Rydberg blockade on a 17-site patch of the honeycomb lattice, at detuning Δ = 0

17 atoms sit on a triangular grid of spacing 1 (dots are empty):
 .   .   .   1
   2   3   .   4
 5   .   6   7
   8   9   .  10
11   .  12  13
  14  15   .  16
 .   .   .  17
A radius of 2.3 blockades 61 pairs. No such pair may be doubly excited. In units of half the Rabi frequency, H = −Σ σˣᵢ − Δk on the allowed configurations, where k counts excited atoms and Δ = 0. Bound the lowest energy E₀.

Bounds, including those on Hψ/ψ, ⟨k⟩ and the cliques' levels, are rounded outwards (lower ones down, upper ones up). Widths come from the printed bounds.

Keeping the blockade only inside the cliques {1,3,4,6,7}, {2,5}, {8,9,11,12,14,15}, {10,13,16}, {17} enlarges the space, which can only lower the energy. Each clique is then a superatom whose drive grows as √size, with lowest level −√6 > −2.45, −√5 > −2.237, −√3 > −1.733, −√2 > −1.415 and −√1 = −1, so E₀ ≥ −2.45 − 2.237 − 1.733 − 1.415 − 1 = −8.835.

Off-diagonal elements are ≤ 0, so E₀ ≥ min Hψ/ψ for any ψ > 0 (Barta). The N(k) configurations with k excitations leave at most F(k) atoms free to be excited. Take ψ = 0.54ᵏ. Then Hψ/ψ (last column) is lowest for an excited set that leaves the most free:
k | N | such a set | its free atoms | F | −k/0.54 − 0.54F ≥
0 | 1 | {} | {1…17} | 17 | −9.18
1 | 17 | {1} | {2,5,8…17} | 12 | −8.34
2 | 75 | {1,2} | {10…17} | 8 | −8.03
3 | 103 | {1,10,17} | {2,5,8,11,14} | 5 | −8.26
4 | 39 | {1,2,10,17} | {11,14} | 2 | −8.49
5 | 3 | {1,2,10,11,17} | {} | 0 | −9.26
So this ψ gives E₀ ≥ −9.26. From above, ψ = 0.45ᵏ weights the rows by N×0.2025ᵏ ≈ 1, 3.44, 3.08, 0.855, 0.0656, 0.00102. The unrounded weights give ⟨k⟩ ≥ 1.472, so E₀ ≤ −(2/0.45)⟨k⟩ ≤ −6.54.

Now let ψ be any function of k. Barta gives E₀ ≥ −8.28 if every ratio r(k) = ψ(k+1)/ψ(k) has F(k)r(k) ≤ 8.28 − k/r(k−1). Rounding each down:
  r(0) = 8.28/17 → 0.487
  r(1) = (8.28 − 1/0.487)/12 → 0.518
  r(2) = (8.28 − 2/0.518)/8 → 0.552
  r(3) = (8.28 − 3/0.552)/5 → 0.569
  r(4) = (8.28 − 4/0.569)/2 → 0.625
and finally 8.28 − 5/0.625 ≈ 0.28 ≥ 0. This is a tridiagonal eigenproblem with squared off-diagonals (k+1)F(k) = 17, 24, 24, 20, 10. Rayleigh's upper bound replaces F(k) by its mean (k+1)N(k+1)/N(k), giving 17, 2²×75/17 ≈ 17.6, 3²×103/75 ≈ 12.4, 4²×39/103 ≈ 6.06, 5²×3/39 ≈ 1.92.

Or each excited atom brings its own factor:
atoms | neighbours | factor | true occupation ≈
1, 17 | 1: {3,4,6,7} | 0.65 | 0.22
2, 14 | 2: {3,5,6,8,9} | 0.59 | 0.21
4, 16 | 4: {1,3,6,7,10} | 0.52 | 0.11
5, 11 | 5: {2,3,6,8,9,11} | 0.59 | 0.12
10 | 10: {4,6,7,9,12,13,16} | 0.72 | 0.14
3, 15 | 3: {1,2,4…9} | 0.31 | 0.04
7, 13 | 7: {1,3,4,6,9,10,12,13} | 0.39 | 0.06
8 | 8: {2,3,5,6,9,11,12,14,15} | 0.3 | 0.03
6, 12 | 6: {1…5,7,8,9,10,12,13} | 0.24 | 0.02
9 | 9: {2,3,5,6,7,8,10…15} | 0.25 | 0.01
Of the 238 configurations, none is worse than the first of these three:
  {2,4,11,13} excited, none free: −2/0.59 − 1/0.52 − 1/0.39 ≥ −7.878
  {2,4,13,14} excited, none free: −2/0.59 − 1/0.52 − 1/0.39 ≥ −7.878
  {1,2,10,11,17} excited, none free: −2/0.65 − 2/0.59 − 1/0.72 ≥ −7.856
So E₀ ≥ −7.878, against −9.26 with one factor.

Barta's and Rayleigh's bounds, each optimized separately, with parameters counted after symmetry and widths relative to the 6.8661 that driving provably gains:
  ψ(k), from the two tridiagonal eigenvalues (5 parameters): [−8.2720, −6.5921], 24%
  a factor per excited atom (10 parameters): [−7.8486, −6.8399], 15%
  × a function of k (14 parameters): [−7.3094, −6.8512], 6.7%
  × a factor per free atom (22 parameters): [−6.9309, −6.8652], 0.96%
  × pair factors at distance 2 in the blockade graph (49 parameters): [−6.8920, −6.8658], 0.38%
  eigenvector (all 238 configurations): [−6.8662, −6.8661]

Elsewhere ψ(k) gives [−3.43, −3.13] at Δ = −4, [−14.21, −11.39] at Δ = 2 and [−100.50, −100.09] at Δ = 20. For large Δ the ends approach −5Δ − 10/Δ and −5Δ − 1.92/Δ.